Boundary terms in a cluster bound for the Kondo–Heisenberg model on the strained honeycomb lattice at n = 3/4

Spin-½ electrons move on an infinite two-dimensional lattice with sites A and B in each cell. Each site i also has a localized spin ½, labelled i′. Each cell's bonds, with the far end's cell offset in brackets, are of two types:
  α (zigzag chains): B–A(1,0), B–A(0,1), with t = 1, J′ = 0.2
  β (between chains): A–B, with t = 2, J′ = 0.8
Each site has three bonds.

  H = Σ_bonds [−t T_ij + J′ S_i′·S_j′] + Σ_sites J_K S_i·S_i′,

with T_ij = Σ_σ (c†_iσ c_jσ + h.c.), n_i = n_i↑ + n_i↓ and S_i the spin at i. Here J_K = 6. There are n = 3/4 electrons per site, or 3/2 per cell, and e is the ground-state energy per site.

Take the cluster A00 B00 A01 A10, with sites numbered 1 to 4 in that order. Sites are named by position, so B10 is site B of cell (1,0). Which equalities between the means of equivalent operators raise its lower bound on e most, starting from equal weights?

Bounds are rounded outwards (lower ones down, upper ones up). Gaps and percentages come from the printed numbers.

Averaging a ground state over the lattice's symmetries keeps its energy and gives equivalent terms equal means. All sites are equivalent. So if a cluster operator h has the same total coefficient, for each type of term, as one cell of H − μ Σ n_i, then 2e − 1.5μ = ⟨h⟩, which is at least the lowest level λ of h over all sectors of particle number and Sᶻ. Each bound has its own best μ, and a cluster's means refer to a mixture of the lowest states of h with the right density. The cluster has the bonds α 23 24, β 12. Equal weights give
  h = −(T_23 + T_24) − 2 T_12 + 3(S_1·S_1′ + S_2·S_2′ + S_3·S_3′ + S_4·S_4′) + 0.2(S_2′·S_3′ + S_2′·S_4′) + 0.8 S_1′·S_2′ − μ[0.5(n_1 + n_2 + n_3 + n_4)],
and e ≥ −4.4879 at μ ≈ −3.99. The largest sector has 346 states. Some of the means that should agree are (uncertified)
  S_1·S_1′ −0.521, S_2·S_2′ −0.231, S_3·S_3′ −0.524;
  n_1 0.863, n_2 0.689, n_3 0.724.

Upper bounds come from trial states. Uncorrelated sites, filled at random so as to minimize just the on-site terms, have energy −3.375. A Fermi sea among frozen local spins in a tripled cell (a net spin of 0.04 per site, densities that differ by up to 0.24 on equivalent sites) gives e ≤ −2.4689. Separate strips holding 5/6 of the bonds, in matrix-product states of bond dimension 120, give e ≤ −3.9966. A gap is the distance from a lower bound to −3.9966, relative to the energy −3.375 + 3.9966 = 0.6216 gained over the uncorrelated sites.

If operators F and G are equivalent in the lattice, a multiple of F − G may be added to h, and the best one forces ⟨F⟩ = ⟨G⟩. Below, operators are averaged over the permutations generated by (3 4). We write X_ij = Σ_σ (c†_iσ c_jσ + h.c.) n_i,−σ and S_ij = ½ c†_i σ c_j + h.c. (σ being the Pauli matrices). For the five types of operator whose means disagree most, among simple ones on up to three orbitals, imposing just the most violated relation gives
  S_2′·S_12 − S_1′·S_12, with mean 0.356: e ≥ −4.4265;
  S_2·S_2′ − S_3·S_3′, with mean 0.293: e ≥ −4.4254;
  n_1 − n_2, with mean 0.174: e ≥ −4.4735;
  n_3 S_2·S_2′ − n_2 S_3·S_3′, with mean 0.173: e ≥ −4.2753;
  S_1·S_2′ − S_1′·S_2, with mean 0.111: e ≥ −4.4463.
Each step below makes such trials and keeps the best, reoptimizing all coefficients. An arrow is a translation, and ~ another symmetry.
step | F | G | their sites | ⟨F⟩, ⟨G⟩ before | both after | lower bound | its rise as a share of the starting gap
1 | n_3 S_2·S_2′ | n_2 S_3·S_3′ | A01 B00 ~ B00 A01 | −0.112, −0.285 | −0.293 | −4.2753 | 43%
2 | S_2·S_2′ | S_3·S_3′ | B00 ~ A01 | −0.383, −0.583 | −0.460 | −4.2442 | 6.3%
3 | n_1 | n_3 | A00 → A01 | 0.904, 0.682 | 0.742 | −4.2259 | 3.7%
4 | S_1′·S_12 | S_2′·S_12 | A00 B00 ~ B00 A00 | −0.126, −0.265 | −0.187 | −4.2168 | 1.9%
5 | n_2 | n_1 | B00 ~ A00 | 0.783, 0.739 | 0.750 | −4.2040 | 2.6%
6 | S_3′·S_23 | S_2′·S_23 | A01 B00 ~ B00 A01 | −0.103, −0.272 | −0.174 | −4.1664 | 7.7%
7 | S_3·S_3′ | S_1·S_1′ | A01 → A00 | −0.495, −0.519 | −0.499 | −4.1538 | 2.6%
8 | S_1·S_2′ | S_1′·S_2 | A00 B00 ~ A00 B00 | 0.042, 0.008 | 0.011 | −4.1437 | 2.1%
9 | S_2′·S_3 | S_2·S_3′ | B00 A01 ~ B00 A01 | 0.001, −0.021 | −0.025 | −4.1418 | 0.4%
10 | X_21 | X_12 | B00 A00 ~ A00 B00 | 0.157, 0.149 | 0.154 | −4.1410 | 0.2%
11 | X_23 | X_32 | B00 A01 ~ A01 B00 | 0.071, 0.068 | 0.071 | −4.1408 | 0.04%

Steps 1, 4, 6, 8, 9, 10 and 11 bring in operators that h did not contain. Rounded to three decimals, the final certificate, at μ = −3.602, adds to h
  −0.053(n_3 S_2·S_2′ − n_2 S_3·S_3′) + 8.061(S_2·S_2′ − S_3·S_3′) + 3.296(n_1 − n_3) + 1.366(S_1′·S_12 − S_2′·S_12) + 4.627(n_2 − n_1) + 1.145(S_3′·S_23 − S_2′·S_23) + 2.501(S_3·S_3′ − S_1·S_1′) + 1.313(S_1·S_2′ − S_1′·S_2) + 0.577(S_2′·S_3 − S_2·S_3′) + 0.329(X_21 − X_12) + 0.274(X_23 − X_32).
With 0, 1, 2, … electrons the lowest levels are about −0.63, −2.74, −2.855, −2.878, −2.73, −2.42, −2.10, −1.32, 13.78. The proved minimum gives e ≥ [−2.8785 − 3.602 × 1.5]/2 ≥ −4.1408.

Optimizing the weights of H's terms imposes 4 relations and gives −4.2444. Whole families (on any orbitals, primed or not), with d_i = n_i↑ n_i↓, add to that:
family | more relations | lower bound | share of that gap closed
+ S_k·S_ij | 2 | −4.1539 | 37%
+ d_k S_i·S_j | 6 | −4.1899 | 22%
+ X_ij | 2 | −4.1917 | 21%
+ n_k S_i·S_j | 6 | −4.1997 | 18%
+ n_i d_j | 2 | −4.2299 | 5.9%
+ S_i·S_j | 2 | −4.2365 | 3.2%
+ d_i | 2 | −4.2426 | 0.7%
+ the families on up to two orbitals together | 8 | −4.1587 | 35%
+ the families on up to three orbitals together | 22 | −4.1390 | 43%
The single families' largest mismatches at the optimized weights are S_3′·S_23 −0.060 against S_2′·S_23 −0.308; d_2 S_2′·S_3′ 0.002 against d_3 S_2′·S_3′ −0.015; X_32 0.149 against X_23 0.041; n_3 S_2·S_2′ −0.341 against n_2 S_3·S_3′ −0.366; n_3 d_2 0.008 against n_2 d_3 0.001; S_2·S_3′ −0.009 against S_2′·S_3 −0.043; d_1 0.022 against d_2 0.018.
The last row took 0.9 s from a warm start, and the eleven chosen relations reach 99.5% of its gain over their starting point.

The gap 0.1424 of the best bound splits among the terms of H by the difference of their uncertified means:
term | coefficient per site | mean in the bound | in the best trial state | part of the gap
S_i·S_i′ | 6 | −0.504 | −0.519 | −0.090
T_ij on α bonds | −1 | 0.455 | 0.264 | 0.191
S_i′·S_j′ on α bonds | 0.2 | 0.060 | 0.007 | −0.011
T_ij on β bonds | −1 | 0.656 | 0.614 | 0.042
S_i′·S_j′ on β bonds | 0.4 | −0.038 | −0.013 | 0.010

Result: −4.1390 ≤ e ≤ −3.9966, a gap of 23%. The lower bound comes from adding the families on up to three orbitals together, by a separate certificate that is not shown.